Local energies for two electrons on a trigonal bipyramid

The bonds ⟨ij⟩ are 1–2, 1–3, 1–4, 1–5, 2–3, 2–4, 2–5, 3–4, 3–5. An up and a down electron hop with amplitude −t, and have energy U on the same site and V on bonded sites. Enclose the lowest eigenvalue E₀ for
  (a) t = 1; U = 12; V = 0
  (b) t = 1; U = −8; V = 2

Bounds are rounded outwards (lower ones down, upper ones up). Percentages come from the rounded numbers as printed.

(a) Let ψ depend on the particles' sites, in the order named. No off-diagonal element is positive, so by Perron–Frobenius some ground state is nonnegative and has every symmetry. Up to the site permutations (1 2 3), (1 2) and (4 5), and exchanging the electrons, the amplitudes (with their weights) are ψ₁ on [1,1] (3), ψ₂ on [1,2] (6), ψ₃ on [1,4] (12), ψ₄ on [4,4] (2), ψ₅ on [4,5] (2). The weight w counts the configurations that share an amplitude. H is symmetric for the squared norm Σ wψ², and ⟨H⟩ = Σ wψ(Hψ)/Σ wψ². On the amplitudes, H acts as
  (Hψ)₁ = 12ψ₁ − 4ψ₂ − 4ψ₃
  (Hψ)₂ = −2ψ₁ − 2ψ₂ − 4ψ₃
  (Hψ)₃ = −ψ₁ − 2ψ₂ − 2ψ₃ − ψ₄ − ψ₅
  (Hψ)₄ = −6ψ₃ + 12ψ₄
  (Hψ)₅ = −6ψ₃
The row sums are 4, −8, −7, 6, −6, so E₀ ≥ −8 (Gershgorin).

For any positive ψ, the lowest level is a weighted average of the entry-by-entry ratios Hψ/ψ, as the overlap of ψ with that nonnegative ground state shows. So the least ratio is a lower bound (Barta), while ⟨H⟩ is an upper bound. ψ = (3, 6, 5, 2, 5) gives Hψ = (−8, −38, −32, −6, −30), with ratios of about −2.67, −6.33, −6.4, −3, −6. The least gives E₀ ≥ −32/5 = −6.4, and ⟨H⟩ = (−72 − 1368 − 1920 − 24 − 300)/(27 + 216 + 300 + 8 + 50) = −3684/601 ≤ −6.1297.

ψ = (8, 19, 16, 6, 16) gives Hψ = (−44, −118, −100, −24, −96), with ratios of about −5.5, −6.21, −6.25, −4, −6. The least gives E₀ ≥ −25/4 = −6.25, and ⟨H⟩ = (−1056 − 13452 − 19200 − 288 − 3072)/(192 + 2166 + 3072 + 72 + 512) ≤ −6.1636.

ψ = (35, 86, 72, 24, 70) gives Hψ = (−212, −530, −445, −144, −432), with ratios of about −6.06, −6.16, −6.18, −6, −6.17. The least gives E₀ ≥ −445/72 ≥ −6.1806, and ⟨H⟩ = (−22260 − 273480 − 384480 − 6912 − 60480)/(3675 + 44376 + 62208 + 1152 + 9800) ≤ −6.1678.

Hence −6.1806 ≤ E₀ ≤ −6.1678, a gap of 0.21% of the trial energy's depth below the best unsymmetrized configuration (at 0). Numerically (uncertified) E₀ ≈ −6.1679, so the lower bound has over 99% of the slack.

(b) Now
  (Hψ)₁ = −8ψ₁ − 4ψ₂ − 4ψ₃
  (Hψ)₂ = −2ψ₁ − 4ψ₃
  (Hψ)₃ = −ψ₁ − 2ψ₂ − ψ₄ − ψ₅
  (Hψ)₄ = −6ψ₃ − 8ψ₄
  (Hψ)₅ = −6ψ₃
The row sums are −16, −6, −5, −14, −6, so E₀ ≥ −16.

ψ = (3, 1, 1, 3, 1) gives Hψ = (−32, −10, −9, −30, −6), with ratios of about −10.67, −10, −9, −10, −6. The least gives E₀ ≥ −32/3 ≥ −10.6667, and ⟨H⟩ = (−288 − 60 − 108 − 180 − 12)/(27 + 6 + 12 + 18 + 2) = −648/65 ≤ −9.9692.

ψ = (20, 6, 5, 14, 3) gives Hψ = (−204, −60, −49, −142, −30), with ratios of about −10.2, −10, −9.8, −10.14, −10. The least gives E₀ ≥ −51/5 = −10.2, and ⟨H⟩ = (−12240 − 2160 − 2940 − 3976 − 180)/(1200 + 216 + 300 + 392 + 18) ≤ −10.1110.

ψ = (75, 22, 18, 51, 11) gives Hψ = (−760, −222, −181, −516, −108), with ratios of about −10.13, −10.09, −10.06, −10.12, −9.82. The least gives E₀ ≥ −152/15 ≥ −10.1334, and ⟨H⟩ = (−171000 − 29304 − 39096 − 52632 − 2376)/(16875 + 2904 + 3888 + 5202 + 242) ≤ −10.1132.

Hence −10.1334 ≤ E₀ ≤ −10.1132, a gap of 0.96% of the trial energy's depth below the best unsymmetrized configuration (at −8). Numerically E₀ ≈ −10.1135, so the lower bound has 99% of the slack.